Foreseeing from small pieces where a 2-RDM bound needs help: 10 electrons in 9 orbitals of vinyl chloride

Vinyl chloride (C₂H₃Cl, SMILES C=CCl, with its heavy atoms numbered from the left). Bond lengths in Å: C1–C2 1.32; C1–H4, C2–H6 1.08. We keep 10 electrons in 9 localized RHF/cc-pVDZ orbitals, and freeze the other 22. Filled in the mean field: 1 = σ(C1–C2), 2 = σ(C2–H6), 3 = σ(C1–H4), 4 = p(Cl), 5 = π(C1–C2). Empty: 6 = π*(C1–C2), 7 = σ*(C2–H6), 8 = σ*(C1–H4), 9 = σ*(C1–C2).

H = Σ h_pq E_pq + ½ Σ (pq|rs)(E_pq E_rs − δ_qr E_ps), where E_pq = a_p†a_q + b_p†b_q, and a and b annihilate up and down electrons. Our bounds are for this finite model, defined by these rounded integrals, with h_pq = h_qp, (pq|rs) = (qp|rs) = (rs|pq) and all others zero. Repulsion integrals under 15 were replaced by their mean field. All energies are in millihartree.
h11 = −4796, h22 = −3983, h33 = −3762, h44 = −2745, h55 = −3783, h66 = −3598, h77 = −3053, h88 = −2875, h99 = −3456, h12 = −136, h13 = −137, h17 = −36, h18 = −55, h19 = 58, h23 = −21, h27 = −487, h28 = 16, h29 = 139, h37 = 18, h38 = −430, h39 = −145, h45 = −60, h46 = 186, h56 = 101, h78 = −89, h79 = 32, h89 = −41
(11|11) = 773, (11|22) = 411, (11|33) = 413, (11|44) = 241, (11|55) = 526, (11|66) = 518, (11|77) = 421, (11|88) = 423, (11|99) = 686, (22|22) = 713, (22|33) = 249, (22|44) = 242, (22|55) = 376, (22|66) = 399, (22|77) = 648, (22|88) = 244, (22|99) = 422, (33|33) = 701, (33|44) = 162, (33|55) = 372, (33|66) = 397, (33|77) = 245, (33|88) = 643, (33|99) = 429, (44|44) = 519, (44|55) = 234, (44|66) = 245, (44|77) = 239, (44|88) = 164, (44|99) = 240, (55|55) = 458, (55|66) = 464, (55|77) = 371, (55|88) = 369, (55|99) = 503, (66|66) = 496, (66|77) = 393, (66|88) = 394, (66|99) = 523, (77|77) = 645, (77|88) = 242, (77|99) = 428, (88|88) = 644, (88|99) = 438, (99|99) = 666
(13|13) = 15, (15|15) = 70, (16|16) = 25, (17|17) = 18, (18|18) = 19, (19|19) = 142, (25|25) = 19, (26|26) = 27, (27|27) = 154, (29|29) = 20, (35|35) = 17, (36|36) = 24, (38|38) = 153, (39|39) = 21, (56|56) = 134, (59|59) = 29, (67|67) = 19, (68|68) = 18, (69|69) = 41, (79|79) = 22, (89|89) = 23
(11|17) = −16, (11|27) = 103, (11|29) = −30, (11|38) = 103, (11|39) = 34, (11|46) = −37, (22|12) = 22, (22|17) = 26, (22|19) = −85, (22|27) = 15, (22|28) = −16, (22|38) = 26, (22|39) = 20, (22|45) = 15, (22|46) = −22, (22|56) = −116, (33|13) = 25, (33|18) = 28, (33|19) = 82, (33|27) = 27, (33|29) = −22, (33|37) = −18, (33|45) = −18, (33|46) = −34, (33|56) = 107, (44|19) = −26, (44|27) = 31, (44|38) = 21, (44|46) = 44, (44|56) = −42, (44|79) = 15, (55|27) = 75, (55|29) = −17, (55|38) = 73, (55|39) = 19, (55|46) = −33, (66|27) = 88, (66|38) = 86, (66|39) = 15, (66|46) = −35, (77|12) = 15, (77|17) = 19, (77|19) = −91, (77|38) = 27, (77|39) = 20, (77|46) = −21, (77|56) = −111, (88|13) = 17, (88|18) = 20, (88|19) = 90, (88|27) = 28, (88|29) = −23, (88|37) = −15, (88|45) = −17, (88|46) = −33, (88|56) = 105, (99|27) = 106, (99|29) = −22, (99|38) = 108, (99|39) = 24, (99|46) = −38
(13|18) = 15, (15|26) = −20, (15|36) = 18, (15|69) = 48, (16|59) = 26, (17|79) = −16, (18|89) = 18, (19|27) = −38, (19|38) = 37, (19|56) = 105, (25|26) = −22, (25|67) = −16, (26|57) = −15, (26|67) = 20, (27|56) = −39, (29|79) = 16, (35|36) = 19, (35|68) = 15, (36|68) = 18, (38|56) = 35, (39|89) = 17, (45|56) = −20, (57|67) = −15

We want to raise a lower bound on the energy E of the lowest singlet. In a large molecule, trying every condition would be too slow. Can small pieces of it, as in the method of increments, tell us which to add? The variational 2-RDM (two-electron reduced density matrix) lower bound, or bootstrap, is a semidefinite program. Its unknowns are the one- and two-body moments (expectation values), and it minimizes ⟨H⟩ under conditions that the true state meets. The moments that it finds, the minimizer, need not be those of any state. They can be taken real, and averaged over spin rotations and the changes of orbitals' signs that leave H unchanged. We start with the sum rules ⟨N⟩ = 10, ⟨E_pq N⟩ = 10⟨E_pq⟩ and ⟨S²⟩ = 0, and with ⟨O†O⟩ ≥ 0 for every O that removes two electrons (the P condition), adds two (Q) or moves one (G). At each step we try several further conditions, and keep the cheapest that gains at least nine tenths as much as the best.

For orbital 1, say, α1 = a1†a1, β1 = b1†b1, α1′ = 1 − α1, n1 = E11, m1 = 2 − n1, S1 is its spin, and z1, s1 and d1 project on zero, single and double occupation. A configuration lists the number of electrons in each orbital. The upper bound comes from a trial state, here the lowest singlet eigenvector, at −22394.536. Its main configurations, with their weights rounded down, are 222220000 94.1%, 222202000 2.8%, 122211001 0.69%, 220220020 0.68%, 202220200 0.68%, 022220002 0.22%. Numbers are computed in floating point unless they are called proved. Proved bounds are rounded outwards. Unproved energies and gains can be off by 1 in their last digit, as we round them so that they add up. Working uses the printed numbers, an expectation value given without working uses the unrounded moments, and a 0 may be a small number rounded.

We group each empty orbital with the filled one with which it has the largest exchange integral (pq|pq), which gives {1,9}, {2,7}, {3,8}, {4} and {5,6}. A piece is a few of these groups, with the other orbitals frozen at their mean-field occupations. P, Q and G are exact for two electrons or two holes, so the error starts with pairs of groups. We compare them with the lowest singlet of each such piece that has two to four empty orbitals.
piece | filled orbitals | largest integral that excites both | gap
{1,2,7,9} | σ(C1–C2) and σ(C2–H6) | (19|27) = −38 | 0.456
{1,3,8,9} | σ(C1–C2) and σ(C1–H4) | (19|38) = 37 | 0.450
{1,5,6,9} | σ(C1–C2) and π(C1–C2) | (19|56) = 105 | 0.920
{2,3,7,8} | σ(C2–H6) and σ(C1–H4) | none | 0.001
{2,5,6,7} | σ(C2–H6) and π(C1–C2) | (27|56) = −39 | 2.285
{3,5,6,8} | σ(C1–H4) and π(C1–C2) | (38|56) = 35 | 1.041
If these errors simply added, the whole bound's would be 5.153.

Step 1. P, Q and G give −22402.396, which leaves a gap of 7.860. We show a few of the moments, rounded, in units of 10⁻⁴. We mostly pick ones that differ a lot from the trial state's, or that a test below depends on.
moment | meaning | trial state | minimizer
d9 | σ*(C1–C2) doubly occupied | 28 | 40
z1 | σ(C1–C2) empty | 28 | 43
m3n6 | holes in σ(C1–H4) times electrons in π*(C1–C2) | 31 | 147
n6n8 | electrons in π*(C1–C2) times electrons in σ*(C1–H4) | 24 | 153
S1·S6 | spin correlation of σ(C1–C2) and π*(C1–C2) | 18 | 33
S6·S9 | spin correlation of π*(C1–C2) and σ*(C1–C2) | −33 | −50
E61E95 | electrons from σ(C1–C2) to π*(C1–C2) and from π(C1–C2) to σ*(C1–C2) | 65 | −137
Against the trial state, the minimizer changes the terms of H that move no electrons by +10.26. Among the others, it saves most on moving two electrons from σ(C1–C2) and π(C1–C2) to π*(C1–C2) and σ*(C1–C2) (−2.57), then a pair from π(C1–C2) to π*(C1–C2) (−2.48), then a pair from σ(C2–H6) to σ*(C2–H6) (−2.24).
With K = n6 + n7 + n8 + n9 electrons excited, ⟨K(K − 1)⟩/⟨K⟩ would be 1 for double excitations alone. It is 1.07 in the trial state and 1.74 in the minimizer, whose excitations come in larger bunches.

To find the numbered tests, we scan thousands of simple inequalities at the minimizer, and pick a few that it breaks, favouring short ones with a large estimated gain.

(1) The spin of σ*(C1–C2) can't pair fully with σ(C1–C2) and π*(C1–C2) at once. They have spin j ≤ 1, and its product with a spin ½ is at least −(j + 1)/2. So S9·(S1 + S6) ≥ −s9.
⟨s9 + S1·S9 + S6·S9⟩ = 75 + (−46) + (−50) = −21, which is impossible. The trial state gives 3.6.

(2) The spin of π*(C1–C2) can couple to σ(C1–C2) only while that holds one electron, and S1·S6 is −¾ in a singlet and ¼ in a triplet. So S1·S6 ≤ ¼ s1.
⟨¼ s1 − S1·S6⟩ = ¼(72) − 33 = −15, which is impossible. The trial state gives 3.3.

Erdahl's T1 condition is ⟨O†O + OO†⟩ ≥ 0 for any sum O of products of three annihilators. The three-body terms cancel. T2 is like T1, but for products of a creator followed by two annihilators. Braces limit O to some orbitals. Doublet or quartet limits O to that spin. We can ask that a few orbitals have a positive reduced density matrix, with only the electron numbers and spins that the other orbitals can complete. Its higher moments are new unknowns, shared with any other condition on those orbitals.
A condition's cost is its number of Lagrange multipliers: one for an equation or inequality, and r(r + 1)/2 for each spin block with r rows, which makes 10044 for P, Q and G. Its gain is the rise in the bound when we add it and solve again. Its gain in its piece is defined in the same way, for the piece made of its own orbitals, with the conditions kept so far that lie there.
condition | cost | gain in its piece | gain
T1 on {1,2,7,9} | 220 | 0.443 | 0.766
quartet T2 on {3,5,6,8} | 300 | 1.004 | 0.771
density matrix of {1,3,8,9} | 945 | 0.450 | 0.993
density matrix of {1,5,6,9} | 945 | 0.920 | 1.816
density matrix of {2,3,7,8} | 945 | 0.001 | 0.875
density matrix of {2,5,6,7} | 945 | 2.285 | 2.202
We keep the density matrix of {2,5,6,7}, and the gap falls to 5.658.

Step 2.
moment | meaning | trial state | minimizer
d9 | σ*(C1–C2) doubly occupied | 28 | 42
m3n6 | holes in σ(C1–H4) times electrons in π*(C1–C2) | 31 | 158
n6n8 | electrons in π*(C1–C2) times electrons in σ*(C1–H4) | 24 | 157
S1·S6 | spin correlation of σ(C1–C2) and π*(C1–C2) | 18 | 32
E65² | a pair from π(C1–C2) to π*(C1–C2) | −3351 | −3514
⟨K(K − 1)⟩/⟨K⟩ is 1.69, against 1.07 in the trial state.

The negative eigenvalues of the whole T1 matrix, over spin orbitals, add up to −1817 in those units, with most weight on products of the orbitals 169 (5%), 358 (4%), 167 (4%) and 259 (4%). Those of T2 add up to −9064, led by 6†38 (2%), 5†38 (2%), 6†56 (2%) and 5†56 (2%).

(3) W = 2 S1·S9 + S6·S9 vanishes unless σ*(C1–C2) has an unpaired electron. If only orbital 1 has one too, W ≥ −3/2, and if only 6 has, W ≥ −¾. If both have, W is ¾ in the quartet and −¾ ± ½√3 in the doublets. So, rounding down, W ≥ −(13/8) s9.
⟨(13/8) s9 + 2 S1·S9 + S6·S9⟩ = (13/8)(68) + 2(−46) + (−45) = −26.5, which is impossible. The trial state gives 9.4.

(4) This tests the amplitude for moving a pair from π*(C1–C2) to σ*(C1–C2) with the T2 operators u = E61a9, v = E91a6 and w = E96a1, writing (u,v) for ⟨u†v + vu†⟩.
(u,u) = ⟨n9 + ½ m1n6 − ½ m1n9 − ½ n6n9 − 2 S1·S6⟩ = 152 + ½(135) − ½(232) − ½(123) − 2(32) = −22, which is already impossible
(v,v) = ⟨n6 − ½ m1n6 + ½ m1n9 − ½ n6n9 − 2 S1·S9⟩ = 792 − ½(135) + ½(232) − ½(123) − 2(−46) = 871
(w,w) = ⟨n6 − ½ m1n6 + ½ m1n9 − ½ n6n9 − 2 S6·S9⟩ = 792 − ½(135) + ½(232) − ½(123) − 2(−45) = 869
(u,v) = ⟨−½ E96²⟩ = −½(82) = −41
(u,w) = ⟨−½ E96²⟩ = −½(82) = −41
(v,w) = ⟨−½ n6 + ¼ m1n6 − ¼ m1n9 + ¼ n6n9 − S1·S6 + S1·S9 + S6·S9⟩ = −½(792) + ¼(135) − ¼(232) + ¼(123) − 32 + (−46) + (−45) = −512.5
For O = 8u + v + w, (O,O) = 64(−22) + 871 + 869 + 16(−41) + 16(−41) + 2(−512.5) = −2005, which is impossible. The trial state gives 641.

T2′ extends T2 by letting each of its two squares add its own single annihilators, on any of the same orbitals, to O.
condition | cost | gain in its piece | gain
T1 on {1,2,7,9} | 220 | 0.443 | 0.263
quartet T2 on {2,3,7,8} | 300 | 0.000 | 0.113
quartet T2 on {2,5,6,7} | 300 | 0.000 | 0.000
quartet T2 on {3,5,6,8} | 300 | 1.004 | 0.558
density matrix of {1,5,6,9} | 945 | 0.920 | 1.503
T1 on {2,3,5,6,7,8} | 2695 | 1.043 | 0.953
T2′ on {1,3,8,9} | 2928 | 0.450 | 0.664
T2′ on {1,5,6,9} | 2928 | 0.919 | 1.273
We keep the density matrix of {1,5,6,9}, and the gap falls to 4.155.

Step 3.
moment | meaning | trial state | minimizer
z3 | σ(C1–H4) empty | 75 | 88
m3n6 | holes in σ(C1–H4) times electrons in π*(C1–C2) | 31 | 177
n6n8 | electrons in π*(C1–C2) times electrons in σ*(C1–H4) | 24 | 168
E53E86 | electrons from σ(C1–H4) to π(C1–C2) and from π*(C1–C2) to σ*(C1–H4) | −127 | −257
E91E65 | electrons from σ(C1–C2) to σ*(C1–C2) and from π(C1–C2) to π*(C1–C2) | −1484 | −1561
⟨K(K − 1)⟩/⟨K⟩ is 1.61, against 1.07 in the trial state.

(5) This tests the amplitude for moving two electrons from σ(C1–H4) and π*(C1–C2) to π(C1–C2) and σ*(C1–H4) with the T2 operators u = b3†a3b5, v = b8†a3b6 and w = a8†a3a6.
(u,u) = ⟨α3β3′β5 + α3′β3β5′⟩ = ⟨½ m3 − z3 − ⅔ S3·S5⟩ = ½(189) − 88 − ⅔(2) ≈ 5.2
(v,v) = ⟨α3β6β8′ + α3′β6′β8⟩ = ⟨½ n6 − ¼ m3n6 + ¼ m3n8 − ¼ n6n8 − ⅓ S3·S6 + ⅓ S3·S8 − ⅓ S6·S8⟩ = ½(769) − ¼(177) + ¼(357) − ¼(168) − ⅓(6) + ⅓(−8) − ⅓(−1) ≈ 383
(w,w) = ⟨α3α6α8′ + α3′α6′α8⟩ = ⟨½ n6 − ¼ m3n6 + ¼ m3n8 − ¼ n6n8 + ⅓ S3·S6 − ⅓ S3·S8 − ⅓ S6·S8⟩ = ½(769) − ¼(177) + ¼(357) − ¼(168) + ⅓(6) − ⅓(−8) − ⅓(−1) = 392.5
(u,v) = ⟨b5†b8†b6b3⟩ = ⟨⅙ E53E86 − ⅙ E83E56⟩ = ⅙(−257) − ⅙(227) ≈ −81
(u,w) = ⟨a8†b5†b3a6⟩ = ⟨⅓ E53E86 + ⅙ E83E56⟩ = ⅓(−257) + ⅙(227) ≈ −48
(v,w) = ⟨a6†b8†b6a8⟩ = ⟨−⅔ S6·S8⟩ = −⅔(−1) ≈ 0.7
For O = 9u + 2v + w, (O,O) = 81(5.2) + 4(383) + 392.5 + 36(−81) + 18(−48) + 4(0.7) = −1431.5, which is impossible. The trial state gives 795.

From here on, if no candidate gains much, we also try T2′ on one or two pieces of three groups, which we pick by an estimate on the whole molecule.
condition | cost | gain in its piece | gain
T1 on {1,5,6,9} | 220 | 0.000 | 0.000
quartet T2 on {1,3,8,9} | 300 | 0.437 | 0.335
quartet T2 on {2,5,6,7} | 300 | 0.000 | 0.000
quartet T2 on {3,5,6,8} | 300 | 1.004 | 0.358
quartet T2 on {3,4,5,6,8} | 1275 | 1.006 | 0.368
T1 on {1,2,3,7,8,9} | 2695 | 0.943 | 0.799
T2′ on {1,2,7,9} | 2928 | 0.456 | 0.405
T2′ on {1,5,6,9} | 2928 | 0.000 | 0.000
T2′ on {2,3,7,8} | 2928 | 0.001 | 0.092
The last addition has cut the gain of T2′ on {1,5,6,9} from 1.273 to 0.000. We keep T1 on {1,2,3,7,8,9}, and the gap falls to 3.356.

Step 4.
moment | meaning | trial state | minimizer
m3n6 | holes in σ(C1–H4) times electrons in π*(C1–C2) | 31 | 156
m3n8 | holes in σ(C1–H4) times electrons in σ*(C1–H4) | 307 | 346
n6n8 | electrons in π*(C1–C2) times electrons in σ*(C1–H4) | 24 | 142
E53E86 | electrons from σ(C1–H4) to π(C1–C2) and from π*(C1–C2) to σ*(C1–H4) | −127 | −256
E91E65 | electrons from σ(C1–C2) to σ*(C1–C2) and from π(C1–C2) to π*(C1–C2) | −1484 | −1542
Against the trial state, the minimizer changes the terms of H that move no electrons by +6.46. Among the others, it saves most on moving two electrons from σ(C1–C2) and π(C1–C2) to π*(C1–C2) and σ*(C1–C2) (−1.29), then a pair from π(C1–C2) to π*(C1–C2) (−1.27), then a pair from σ(C1–H4) to σ*(C1–H4) (−0.76).
⟨K(K − 1)⟩/⟨K⟩ is 1.44, against 1.07 in the trial state.

The negative eigenvalues of T1 add up to −704, led by 358 (9%), 368 (8%), 257 (5%) and 169 (5%). Those of T2 add up to −3458, led by 5†38 (4%), 6†56 (4%), 6†38 (4%) and 5†56 (3%).

(6) This tests the amplitude for moving two electrons from σ(C1–H4) and π*(C1–C2) to π(C1–C2) and σ*(C1–H4) with the T2′ operators u = a3E35, v = E85a8 and w = E86a3.
(u,u) = ⟨m3 − z3 − 2 S3·S5⟩ = 187 − 86 − 2(2) = 97
(v,v) = ⟨n8 − d8 − 2 S5·S8⟩ = 183 − 82 − 2(−1) = 103
(w,w) = ⟨n6 − ½ m3n6 + ½ m3n8 − ½ n6n8 − 2 S6·S8⟩ = 764 − ½(156) + ½(346) − ½(142) − 2(1) = 786
(u,v) = ⟨−¼ m3n8 + S3·S8⟩ = −¼(346) + (−10) = −96.5
(u,w) = ⟨E53E86⟩ = −256
(v,w) = ⟨½ E83E56⟩ = ½(225) = 112.5
For O = 6u + 4v + w, (O,O) = 36(97) + 16(103) + 786 + 48(−96.5) + 12(−256) + 8(112.5) = −878, which is impossible. The trial state gives 715.

condition | cost | gain in its piece | gain
T1 on {1,2,7,9} | 220 | 0.443 | 0.000
T1 on {1,3,8,9} | 220 | 0.437 | 0.000
T1 on {2,3,7,8} | 220 | 0.000 | 0.000
quartet T2 on {3,5,6,8} | 300 | 1.004 | 0.340
quartet T2 on {1,4,5,6,9} | 1275 | 0.010 | 0.005
T1 on {2,3,5,6,7,8} | 2695 | 1.043 | 0.559
T2′ on {1,2,7,9} | 2928 | 0.456 | 0.102
T2′ on {1,5,6,9} | 2928 | 0.000 | 0.000
T2′ on {1,2,4,7,9} | 10455 | 0.456 | 0.107
We keep T1 on {2,3,5,6,7,8}, and the gap falls to 2.797.

Step 5.
moment | meaning | trial state | minimizer
m2m3 | holes in σ(C2–H6) times holes in σ(C1–H4) | 3 | 53
m3n7 | holes in σ(C1–H4) times electrons in σ*(C2–H6) | 4 | 60
n7n8 | electrons in σ*(C2–H6) times electrons in σ*(C1–H4) | 3 | 54
E65² | a pair from π(C1–C2) to π*(C1–C2) | −3351 | −3428
E91E65 | electrons from σ(C1–C2) to σ*(C1–C2) and from π(C1–C2) to π*(C1–C2) | −1484 | −1555
⟨K(K − 1)⟩/⟨K⟩ is 1.39, against 1.07 in the trial state.

condition | cost | gain in its piece | gain
T1 on {1,3,8,9} | 220 | 0.437 | 0.000
T1 on {2,5,6,7} | 220 | 0.000 | 0.000
T1 on {3,5,6,8} | 220 | 1.004 | 0.000
quartet T2 on {1,2,7,9} | 300 | 0.443 | 0.000
quartet T2 on {1,5,6,9} | 300 | 0.000 | 0.000
quartet T2 on {3,5,6,8} | 300 | 1.004 | 0.019
quartet T2 on {1,2,4,7,9} | 1275 | 0.443 | 0.000
quartet T2 on {1,3,4,8,9} | 1275 | 0.437 | 0.028
quartet T2 on {1,4,5,6,9} | 1275 | 0.010 | 0.006
T2′ on {2,3,7,8} | 2928 | 0.001 | 0.004
T2′ on {1,2,5,6,7,9} | 30201 | 1.470 | 0.808
We keep T2′ on {1,2,5,6,7,9}, and the gap falls to 1.989.

Step 6.
moment | meaning | trial state | minimizer
m2n8 | holes in σ(C2–H6) times electrons in σ*(C1–H4) | 4 | 55
m3n6 | holes in σ(C1–H4) times electrons in π*(C1–C2) | 31 | 92
n7n8 | electrons in σ*(C2–H6) times electrons in σ*(C1–H4) | 3 | 54
E65² | a pair from π(C1–C2) to π*(C1–C2) | −3351 | −3408
E91E65 | electrons from σ(C1–C2) to σ*(C1–C2) and from π(C1–C2) to π*(C1–C2) | −1484 | −1547
⟨K(K − 1)⟩/⟨K⟩ is 1.32, against 1.07 in the trial state.

The negative eigenvalues of T1 add up to −262, led by 138 (10%), 358 (9%), 169 (8%) and 569 (6%). Those of T2 add up to −1291, led by 6†56 (3%), 6†38 (3%), 5†56 (3%) and 3†56 (3%).

condition | cost | gain in its piece | gain
T1 on {1,2,7,9} | 220 | 0.443 | 0.000
quartet T2 on {1,3,8,9} | 300 | 0.437 | 0.034
quartet T2 on {3,5,6,8} | 300 | 1.004 | 0.011
T1 on {3,4,5,6,8} | 875 | 1.006 | 0.013
quartet T2 on {1,3,4,8,9} | 1275 | 0.437 | 0.034
T1 on {1,2,5,6,7,9} | 2695 | 0.001 | 0.001
T2′ on {1,5,6,9} | 2928 | 0.000 | 0.000
T2′ on {2,3,7,8} | 2928 | 0.001 | 0.009
T2′ on {2,5,6,7} | 2928 | 0.000 | 0.000
quartet T2 on {1,3,5,6,8,9} | 4095 | 1.252 | 0.266
T2′ on {1,3,4,8,9} | 10455 | 0.450 | 0.118
T2′ on {1,2,3,7,8,9} | 30201 | 0.096 | 0.258
T2′ on {1,3,5,6,8,9} | 30201 | 1.955 | 0.597
We keep T2′ on {1,3,5,6,8,9}, and the gap falls to 1.392.

At four of the six steps, a condition with the largest gain in its piece also gained most in the whole. These six additions cost 67682. Leaving out each addition in turn would lose 0.005, 0.041, 0.025, 0.018, 0.876 and 0.597. For comparison, P, Q and G would leave 1.615 with all of T1 at a cost of 32490, or 0.143 with all of T2′ at a cost of 332028.

For the conditions that we kept, the Lagrange multipliers write H as a constant plus terms with nonnegative expectation values (a sum-of-squares certificate, too long to print). Rounding them and the trial state, checking in exact arithmetic and rounding the result outwards proves −22395.929 ≤ E ≤ −22394.535.
Evaluating the certificate in the trial state shows where the remaining gap is, rounded so as to add up: 0.035 in P, 0.076 in Q, 0.649 in G, 0.022 in the density matrix of {2,5,6,7}, 0.061 in the density matrix of {1,5,6,9}, 0.065 in T1 on {1,2,3,7,8,9}, 0.054 in T1 on {2,3,5,6,7,8}, 0.218 in T2′ on {1,2,5,6,7,9} and 0.212 in T2′ on {1,3,5,6,8,9}.